Raising a 2-RDM bound without knowing the answer: the valence electrons of BeCl²⁺ at 2.30 Å

BeCl²⁺, with its nuclei 2.30 Å apart along z. We keep 7 electrons in 8 delocalized ROHF/cc-pVDZ orbitals of the doublet, named by their main parts, and freeze the other 12. Filled in the mean field: 1 = s(Cl) + σ(Be–Cl), 2 = s(Cl) − σ(Be–Cl), 3 = px(Cl). Half filled: 4 = py(Cl). Empty: 5 = σ*(Be–Cl) + sp(Be), 6 = py(Be), 7 = px(Be), 8 = σ*(Be–Cl) − sp(Be).

H = Σ h_pq E_pq + ½ Σ (pq|rs)(E_pq E_rs − δ_qr E_ps), where E_pq = a_p†a_q + b_p†b_q, and a and b annihilate up and down electrons. Our bounds are for this finite model, defined by these rounded integrals, with h_pq = h_qp, (pq|rs) = (qp|rs) = (rs|pq) and all others zero. Repulsion integrals under 12 were replaced by their mean field. All energies are in millihartree.
h11 = −4500, h22 = −3708, h33 = −3824, h44 = −3857, h55 = −2037, h66 = −1979, h77 = −1995, h88 = −2467, h12 = −51, h15 = 134, h18 = 281, h25 = −331, h28 = −360, h37 = 203, h46 = 161, h58 = −450
(11|11) = 582, (11|22) = 497, (11|33) = 537, (11|44) = 544, (11|55) = 214, (11|66) = 219, (11|77) = 221, (11|88) = 324, (22|22) = 481, (22|33) = 447, (22|44) = 452, (22|55) = 236, (22|66) = 248, (22|77) = 250, (22|88) = 338, (33|33) = 542, (33|44) = 488, (33|55) = 203, (33|66) = 208, (33|77) = 215, (33|88) = 299, (44|44) = 556, (44|55) = 203, (44|66) = 211, (44|77) = 209, (44|88) = 300, (55|55) = 366, (55|66) = 339, (55|77) = 338, (55|88) = 315, (66|66) = 367, (66|77) = 328, (66|88) = 316, (77|77) = 365, (77|88) = 316, (88|88) = 356
(12|12) = 107, (13|13) = 115, (14|14) = 117, (18|18) = 32, (23|23) = 27, (24|24) = 27, (25|25) = 24, (26|26) = 12, (27|27) = 12, (28|28) = 60, (34|34) = 30, (56|56) = 64, (57|57) = 64, (58|58) = 55, (67|67) = 19, (68|68) = 21, (78|78) = 21
(11|15) = −26, (11|18) = −61, (11|25) = 67, (11|28) = 77, (11|37) = −43, (11|46) = −36, (11|58) = 77, (22|15) = −14, (22|18) = −28, (22|25) = 49, (22|28) = 42, (22|37) = −24, (22|46) = −20, (22|58) = 71, (33|12) = 18, (33|15) = −21, (33|18) = −51, (33|25) = 57, (33|28) = 64, (33|37) = −45, (33|46) = −31, (33|58) = 68, (44|12) = 20, (44|15) = −22, (44|18) = −53, (44|25) = 58, (44|28) = 66, (44|37) = −38, (44|46) = −38, (44|58) = 69, (55|12) = −32, (55|25) = −29, (55|28) = −35, (55|37) = 14, (55|58) = −43, (66|12) = −40, (66|25) = −34, (66|28) = −51, (66|37) = 16, (66|46) = 16, (77|12) = −39, (77|25) = −33, (77|28) = −50, (77|37) = 20, (77|46) = 13, (88|12) = −48, (88|18) = −13, (88|28) = −30, (88|58) = 16
(12|15) = 25, (12|18) = 30, (12|25) = 15, (12|28) = 32, (12|37) = −14, (12|46) = −13, (13|17) = −15, (13|27) = −13, (13|38) = −15, (14|16) = −12, (14|24) = 12, (14|26) = −13, (14|48) = −16, (15|18) = 16, (18|25) = −12, (18|28) = −19, (25|28) = 34, (25|37) = −13, (25|58) = 14, (26|56) = −21, (26|68) = −13, (27|57) = −21, (27|78) = −12, (28|37) = −19, (28|46) = −16, (56|68) = 12, (57|78) = 12

We want a good lower bound on the energy E of the lowest doublet, and will compare with a trial state only at the end. The variational 2-RDM (two-electron reduced density matrix) lower bound, or bootstrap, is a semidefinite program. Its unknowns are the one- and two-body moments (expectation values), and it minimizes ⟨H⟩ under conditions that the true state meets. The moments that it finds, the minimizer, need not be those of any state. They can be taken real, and averaged over spin rotations and the changes of orbitals' signs that leave H unchanged. For an open shell, averaging over rotations makes the program smaller but the bound weaker. We start with the sum rules ⟨N⟩ = 7, ⟨E_pq N⟩ = 7⟨E_pq⟩ and ⟨S²⟩ = ¾, and with ⟨O†O⟩ ≥ 0 for every O that removes two electrons (the P condition), adds two (Q) or moves one (G). At each step we try further conditions, going on to larger ones, up to a limit, if none gains much. We shortlist them by their results, and from that list keep the cheapest that gains at least half as much as the best.

For orbital 1, say, n1 = E11, m1 = 2 − n1, q1 = n1 − 1, S1 is its spin, and z1, s1 and d1 project on zero, single and double occupation. Numbers are computed in floating point unless they are called proved. Proved bounds are rounded outwards. Unproved energies and gains can be off by 1 in their last digit, as we round them so that they add up. Working uses the printed numbers, an expectation value given without working uses the unrounded moments, and a 0 may be a small number rounded.

Step 1. P, Q and G give −18112.208. We show a few of the moments, rounded, in units of 10⁻⁴.
moment | meaning | minimizer
m3 | holes in px(Cl) | 430
q4 | excess electrons in py(Cl) | 401
m2 | holes in orbital 2 | 340
m3q4 | holes in px(Cl) times excess electrons in py(Cl) | 404
m2n8 | holes in orbital 2 times electrons in orbital 8 | 341
m2n5 | holes in orbital 2 times electrons in orbital 5 | 209
S2·S4 | spin correlation of orbital 2 and py(Cl) | 61
S5·S8 | spin correlation of orbital 5 and orbital 8 | −40
S4·S8 | spin correlation of py(Cl) and orbital 8 | −39
E82² | a pair from orbital 2 to orbital 8 | −1330
E52E82 | electrons from orbital 2 to orbital 5 and from orbital 2 to orbital 8 | −961
E82E73 | electrons from orbital 2 to orbital 8 and from px(Cl) to px(Be) | 927

Erdahl's T1 condition is ⟨O†O + OO†⟩ ≥ 0 for any sum O of products of three annihilators. The three-body terms cancel. T2 is like T1, but for products of a creator followed by two annihilators. The negative eigenvalues of the whole T1 matrix, over spin orbitals, add up to −410 in those units, with most weight on products of the orbitals 248 (13%), 128 (11%), 245 (8%) and 168 (7%). Those of T2 add up to −1225, led by 2†24 (7%), 4†28 (4%), 8†28 (4%) and 1†14 (4%).

To find the numbered tests, we scan thousands of simple inequalities at the minimizer, and pick a few that it breaks, favouring short ones with a large estimated gain.

(1) The spin of py(Cl) can couple to orbital 2 only while that holds one electron, and S2·S4 is −¾ in a singlet and ¼ in a triplet. So S2·S4 ≤ ¼ s2.
⟨¼ s2 − S2·S4⟩ = ¼(105) − 61 ≈ −35, which is impossible.

(2) An odd number of electrons in orbitals 1, 2 and 8 leaves a net spin. With Y = m1 + m2 − n8 − 1 and T = S1 + S2 + S8, Y + 2Tz is odd, so its square is at least 1, and averaging over rotations gives 3Y² + 4T² ≥ 3.
⟨Y²⟩ = ⟨1 − m1 − m2 + 3 n8 + 2 z1 + 2 z2 + 2 d8 + 2 m1m2 − 2 m1n8 − 2 m2n8⟩ = 10000 − 35 − 340 + 3(201) + 2(14) + 2(117) + 2(58) + 2(31) − 2(59) − 2(341) = 9868
⟨T²⟩ = ⟨¾ s1 + ¾ s2 + ¾ s8 + 2 S1·S2 + 2 S1·S8 + 2 S2·S8⟩ = ¾(7) + ¾(105) + ¾(84) + 2(−3) + 2(−2) + 2(−29) = 79
⟨3Y² + 4T² − 3⟩ = 3(9868) + 4(79) − 30000 = −80, which is impossible.

Braces limit O to some orbitals. Three sets in braces give the orbitals for each of O's three factors. We can ask that a few orbitals have a positive reduced density matrix, with only the electron numbers and spins that the other orbitals can complete. Its higher moments are new unknowns, shared with any other condition on those orbitals.
A condition's cost is its number of Lagrange multipliers: one for an equation or inequality, and r(r + 1)/2 for each spin block with r rows, which makes 6304 for P, Q and G. Its least eigenvalue is that of its matrix at the current minimizer, in the moments' units, with a row for each distinct product of operators. Its gain is the rise in the bound when we add it and solve again. A density matrix has a row for each allowed state. Higher moments are chosen to make the least eigenvalue as large as possible, even where kept conditions share them.
To search for good orbitals for a type of condition, we estimate the gains of many choices, solve with up to three of the most promising, and list the best. Other candidates may just take the orbitals of a numbered test. In all we solve with 10 conditions, and list 7.
condition | cost | least eigenvalue | gain
(2) alone | 1 | – | 0.053
(1) alone | 1 | – | 0.103
density matrix of {2,4} | 15 | −17 | 0.103
T1 on {1,2,5,8} | 220 | −7.9 | 0.210
density matrices of {1,2,4}, {1,4,8} and {2,5,8} | 315 | −4.5 | 0.413
T2 on {1,2,4} | 423 | −34 | 0.118
T1 on {1,4}{1,2,6}{1,5,8} | 513 | −41 | 0.502
We keep the density matrices of {1,2,4}, {1,4,8} and {2,5,8}, and the bound rises to −18111.795.

Step 2. From here on we mostly pick moments that have changed a lot, or that a test below depends on.
moment | meaning | last minimizer | minimizer
m3 | holes in px(Cl) | 430 | 576
q4 | excess electrons in py(Cl) | 401 | 545
S2·S3 | spin correlation of orbital 2 and px(Cl) | 19 | 51
S3·S8 | spin correlation of px(Cl) and orbital 8 | −8 | −14
E81E82 | electrons from orbital 1 to orbital 8 and from orbital 2 to orbital 8 | 326 | 370

The negative eigenvalues of T1 add up to −357, led by 238 (14%), 128 (10%), 248 (9%) and 235 (8%). Those of T2 add up to −1093, led by 2†23 (8%), 8†28 (4%), 3†28 (4%) and 2†18 (3%).

(3) While orbital 8 holds one electron, the other orbitals have spin 0 or 1, to make ½ in all. Then S8·S = ½(S² + S8² − (S − S8)²) is ¾ or −¼. So S8·S ≥ −¼ s8.
⟨S8·S⟩ = ⟨¾ s8 + S1·S8 + S2·S8 + S3·S8 + S4·S8 + S5·S8 + S6·S8 + S7·S8⟩ = ¾(87) + (−2) + (−25) + (−14) + (−36) + (−39) + (−3) + 2 ≈ −52
⟨¼ s8 + S8·S⟩ = ¼(87) + (−52) ≈ −30, which is impossible.

(4) The spin of px(Cl) can couple to orbital 2 only while that holds one electron. So S2·S3 ≤ ¼ s2.
⟨¼ s2 − S2·S3⟩ = ¼(101) − 51 = −25.75, which is impossible.

T2′ extends T2 by letting each of its two squares add its own single annihilators, on any of the same orbitals, to O. Doublet or quartet limits O to that spin. Three-positivity is ⟨O†O⟩ ≥ 0 for every O with terms of degree one and three, with the three-body moments as new unknowns.
We solve with 13 conditions, and list 10.
condition | cost | least eigenvalue | gain
(4) alone | 1 | – | 0.058
(3) for every choice of orbitals | 8 | – | 0.029
T1 on {1,2}{5,8}{1,2,3,5} | 289 | −37 | 0.159
doublet T2 on {3,7}†{1,5,8}{2,5,8} | 406 | −34 | 0.132
density matrices of {1,2,3}, {2,3,5}, {2,3,7} and {2,3,8} | 420 | −4.0 | 0.156
T1 on {1,4}{1,2,6}{1,5,8} | 513 | −6.7 | 0.198
T1 on {1,2,3,5,8} | 875 | −39 | 0.243
three-positivity on {1,2,3} | 1094 | −21 | 0.088
T1 on {1,2}{2,5,7,8}{1,2,3,4,6} | 2070 | −40 | 0.291
T2′ on {1,3,8}†{1,2,3}{3,5,8} | 2191 | −30 | 0.091
We keep T1 on {1,2}{5,8}{1,2,3,5}, and the bound rises to −18111.636.

Step 3.
moment | meaning | last minimizer | minimizer
m3 | holes in px(Cl) | 576 | 442
q4 | excess electrons in py(Cl) | 545 | 396
s4 | py(Cl) singly occupied | 9446 | 9594
S4·S8 | spin correlation of py(Cl) and orbital 8 | −36 | −9
E72E83 | electrons from orbital 2 to px(Be) and from px(Cl) to orbital 8 | −575 | −519

The negative eigenvalues of T1 add up to −199, led by 347 (11%), 168 (10%), 128 (8%) and 248 (7%). Those of T2 add up to −690, led by 2†18 (6%), 8†28 (4%), 1†12 (3%) and 1†18 (3%).

(5) While py(Cl) holds one electron, the other orbitals have spin 0 or 1, to make ½ in all. Then S4·S = ½(S² + S4² − (S − S4)²) is ¾ or −¼. So S4·S ≤ ¾ s4.
⟨S4·S⟩ = ⟨¾ s4 + S1·S4 + S2·S4 + S3·S4 + S4·S5 + S4·S6 + S4·S7 + S4·S8⟩ = ¾(9594) + (−3) + 21 + 7 + 0 + (−9) + 8 + (−9) = 7210.5
⟨¾ s4 − S4·S⟩ = ¾(9594) − 7210.5 = −15, which is impossible.

(6) An odd number of electrons in px(Cl), py(Cl) and px(Be) leaves a net spin. With Y = m3 − q4 − n7 and T = S3 − S4 + S7, Y + 2Tz is odd, so 3Y² + 4T² ≥ 3.
⟨Y²⟩ = ⟨1 + m3 + n7 + 2 z3 − s4 + 2 d7 − 2 m3q4 − 2 m3n7 + 2 q4n7⟩ = 10000 + 442 + 50 + 2(4) − 9594 + 2(2) − 2(406) − 2(54) + 2(13) = 16
⟨T²⟩ = ⟨¾ s3 + ¾ s4 + ¾ s7 − 2 S3·S4 + 2 S3·S7 − 2 S4·S7⟩ = ¾(434) + ¾(9594) + ¾(45) − 2(7) + 2(−34) − 2(8) ≈ 7457
⟨3Y² + 4T² − 3⟩ = 3(16) + 4(7457) − 30000 = −124, which is impossible.

We solve with 8 conditions, and list 7.
condition | cost | least eigenvalue | gain
(5) alone | 1 | – | 0.009
(6) alone | 1 | – | 0.005
(5) for every choice of orbitals | 8 | – | 0.009
density matrix of {3,4,7} | 105 | −0.82 | 0.043
doublet T2 on {1,2,6,8}†{2,4}{1,4,8} | 990 | −3.6 | 0.048
T1 on {1,2}{2,5,7,8}{1,2,3,4,6} | 2070 | −11 | 0.134
T1 on {1,2,4}{2,3,4,8}{1,3,5,7,8} | 3332 | −11 | 0.163
We keep T1 on {1,2}{2,5,7,8}{1,2,3,4,6}, and the bound rises to −18111.502.

Step 4.
moment | meaning | last minimizer | minimizer
q4 | excess electrons in py(Cl) | 396 | 301
s4 | py(Cl) singly occupied | 9594 | 9694
S3·S7 | spin correlation of px(Cl) and px(Be) | −34 | −35
S4·S7 | spin correlation of py(Cl) and px(Be) | 8 | 9
E82² | a pair from orbital 2 to orbital 8 | −1288 | −1293

The negative eigenvalues of T1 add up to −141, led by 347 (17%), 128 (11%), 446 (7%) and 228 (6%). Those of T2 add up to −577, led by 2†18 (5%), 8†28 (4%), 8†26 (3%) and 1†12 (2%).

(7) W = 5 S3·S7 − 3 S4·S7 vanishes unless px(Be) has an unpaired electron. If only orbital 3 has one too, W ≥ −15/4, and if only 4 has, W ≥ −¾. If both have, W is ½ in the quartet and −4 or 3 in the doublets. So W ≥ −4 s7.
⟨4 s7 + 5 S3·S7 − 3 S4·S7⟩ = 4(45) + 5(−35) − 3(9) = −22, which is impossible.

We solve with 8 conditions, and list 5.
condition | cost | least eigenvalue | gain
(7) alone | 1 | – | 0.013
three-positivity on {3,4,7} | 1094 | −5.7 | 0.068
T2 on {1,2,5,8} | 2380 | −3.2 | 0.081
T1 on {1,2,3,4,6,7} | 2695 | −12 | 0.107
T1 on {1,2,4}{2,3,4,8}{1,3,5,7,8} | 3332 | −11 | 0.100
We keep three-positivity on {3,4,7}, and the bound rises to −18111.434.

Step 5.
moment | meaning | last minimizer | minimizer
q4 | excess electrons in py(Cl) | 301 | 480
s4 | py(Cl) singly occupied | 9694 | 9516
z3 | px(Cl) empty | 5 | 4
m3q4 | holes in px(Cl) times excess electrons in py(Cl) | 312 | 494
E82E64 | electrons from orbital 2 to orbital 8 and from py(Cl) to py(Be) | 463 | 483

The negative eigenvalues of T1 add up to −135, led by 128 (13%), 446 (8%), 228 (7%) and 347 (6%). Those of T2 add up to −554, led by 2†18 (5%), 8†28 (4%), 1†12 (4%) and 8†26 (3%).

(8) X = m3 − q4, or 3 less the electrons in px(Cl) and py(Cl), takes integer values, so X² ≥ X.
⟨X⟩ = ⟨m3 − q4⟩ = 535 − 480 = 55
⟨X²⟩ = ⟨1 + m3 + 2 z3 − s4 − 2 m3q4⟩ = 10000 + 535 + 2(4) − 9516 − 2(494) = 39
⟨½X(X − 1)⟩ = ½(39) − ½(55) = −8, which is impossible.

We solve with 7 conditions, and list 5.
condition | cost | least eigenvalue | gain
(8) alone | 1 | – | 0.011
density matrices of {1,2,3}, {1,2,5}, {1,2,6} and {1,2,8} | 420 | −0.18 | 0.125
T1 on {1,2,3,4,6,7} | 2695 | −5.5 | 0.048
doublet T2 on {1,2,6,8}†{1,2,4,8}{1,2,4,6,8} | 4656 | −5.0 | 0.121
T2 on {1,2,6,8}†{1,2,4,8}{1,2,4,6,8} | 5476 | −5.0 | 0.122
We keep the density matrices of {1,2,3}, {1,2,5}, {1,2,6} and {1,2,8}, and the bound rises to −18111.309.

Step 6. The unit is now 10⁻⁵.
moment | meaning | last minimizer | minimizer
q4 | excess electrons in py(Cl) | 4802 | 5277
s4 | py(Cl) singly occupied | 95157 | 94687
S3·S5 | spin correlation of px(Cl) and orbital 5 | −23 | −15
S5·S7 | spin correlation of orbital 5 and px(Be) | 11 | 13
E52E82 | electrons from orbital 2 to orbital 5 and from orbital 2 to orbital 8 | −9349 | −9417

The negative eigenvalues of T1 add up to −1153, led by 128 (15%), 446 (8%), 347 (6%) and 127 (6%). Those of T2 add up to −4259, led by 2†18 (5%), 8†28 (4%), 1†12 (3%) and 8†26 (3%).

(9) Let T = S3 + S7, the spin of px(Cl) and px(Be), and R = S − T. They must couple to spin ½, so T·S = ½(S² + T² − R²) is 0 if T² = 0, and otherwise has these ranges: T² = ¾, −¼ to ¾; T² = 2, −½ to 1. So T² − T·S ≥ 0.
⟨T·R⟩ = ⟨S1·S3 + S2·S3 + S3·S4 + S3·S5 + S3·S6 + S3·S8 + S1·S7 + S2·S7 + S4·S7 + S5·S7 + S6·S7 + S7·S8⟩ = 34 + 82 + 57 + (−15) + 12 + (−46) + (−10) + (−48) + (−43) + 13 + 1 + 11 = 48
With T·S = T² + T·R, ⟨T² − T·S⟩ = ⟨−T·R⟩ = −48, which is impossible.

We solve with 7 conditions, and list 5.
condition | cost | least eigenvalue | gain
(9) for every choice of orbitals | 28 | – | 0.008
density matrices of {1,2,5,8} and {3,4,6,7} | 1888 | −0.78 | 0.267
T2 on {1,2,6,8}†{1,2,4,8}{1,2,4,6,8} | 5476 | −35 | 0.049
three-positivity on {1,2,5,8} | 5732 | −21 | 0.158
T1 on {1,2,3,4,8}{1,2,3,4,8}{2,3,4,5,6,7,8} | 7490 | −62 | 0.235
We keep the density matrices of {1,2,5,8} and {3,4,6,7}, and the bound rises to −18111.042.

Step 7. The unit is now 10⁻⁴.
moment | meaning | last minimizer | minimizer
m3 | holes in px(Cl) | 580 | 259
q4 | excess electrons in py(Cl) | 528 | 223
s4 | py(Cl) singly occupied | 9469 | 9771
E82² | a pair from orbital 2 to orbital 8 | −1289 | −1301
E52E82 | electrons from orbital 2 to orbital 5 and from orbital 2 to orbital 8 | −942 | −945

The negative eigenvalues of T1 add up to −76, led by 128 (14%), 127 (10%), 446 (10%) and 337 (6%).

We solve with 4 conditions, and list 3.
condition | cost | least eigenvalue | gain
density matrices of {1,2,7}, {1,3,4}, {1,3,5} and {1,3,6} | 420 | 0.04 | 0.000
T1 on {1,2,3,4}{1,2,3,4,5,8}{2,3,4,5,6,8} | 5645 | −5.2 | 0.148
three-positivity on {1,2,4,6} | 5732 | −2.9 | 0.049
We keep T1 on {1,2,3,4}{1,2,3,4,5,8}{2,3,4,5,6,8}, and the bound rises to −18110.894.

We stop here, at our limit of seven steps.

How much is still missing? The bound has risen by 1.314, while the sum of T2's negative eigenvalues, in units of 10⁻⁴, has gone from −1225 to −176. But that sum can't see what T2 itself misses, so a small one doesn't mean a small gap. To know, we need an upper bound.
A configuration lists the number of electrons in each orbital. The upper bound comes from a trial state, here the lowest doublet eigenvector, at −18110.052. Its main configurations, with their weights rounded down, are 22210000 98.1%, 20211001 0.46%, 20210002 0.43%, 21110011 0.18%, 20212000 0.15%, 21111010 0.13%. So the gap was 2.156 and is now 0.842, with 61% of it closed.

These seven additions cost 11721. Leaving out each addition in turn would lose 0.038, 0.000, 0.005, 0.000, 0.004, 0.199 and 0.148. So three-positivity on {3,4,7}, for one, could now be dropped. For comparison, P, Q and G would leave 1.009 with all of T1 at a cost of 15792, or 0.165 with all of T2′ at a cost of 164856.

For the member of the multiplet with Sz = S, which S₊ annihilates, instead of the average over rotations, P, Q and G alone would cost 18200 and leave an energy gap of 0.702.

For the conditions that we kept, the Lagrange multipliers write H as a constant plus terms with nonnegative expectation values (a sum-of-squares certificate, too long to print). Rounding them and the trial state, checking in exact arithmetic and rounding the result outwards proves −18110.895 ≤ E ≤ −18110.051.
Evaluating the certificate in the trial state shows where the remaining gap is, rounded so as to add up: 0.085 in P, 0.051 in Q, 0.283 in G, 0.030 in the density matrices of {1,2,4}, {1,4,8} and {2,5,8}, 0.034 in T1 on {1,2}{2,5,7,8}{1,2,3,4,6}, 0.026 in the density matrices of {1,2,3}, {1,2,5}, {1,2,6} and {1,2,8}, 0.128 in the density matrices of {1,2,5,8} and {3,4,6,7} and 0.205 in T1 on {1,2,3,4}{1,2,3,4,5,8}{2,3,4,5,6,8}. The other conditions have under 0.001 each.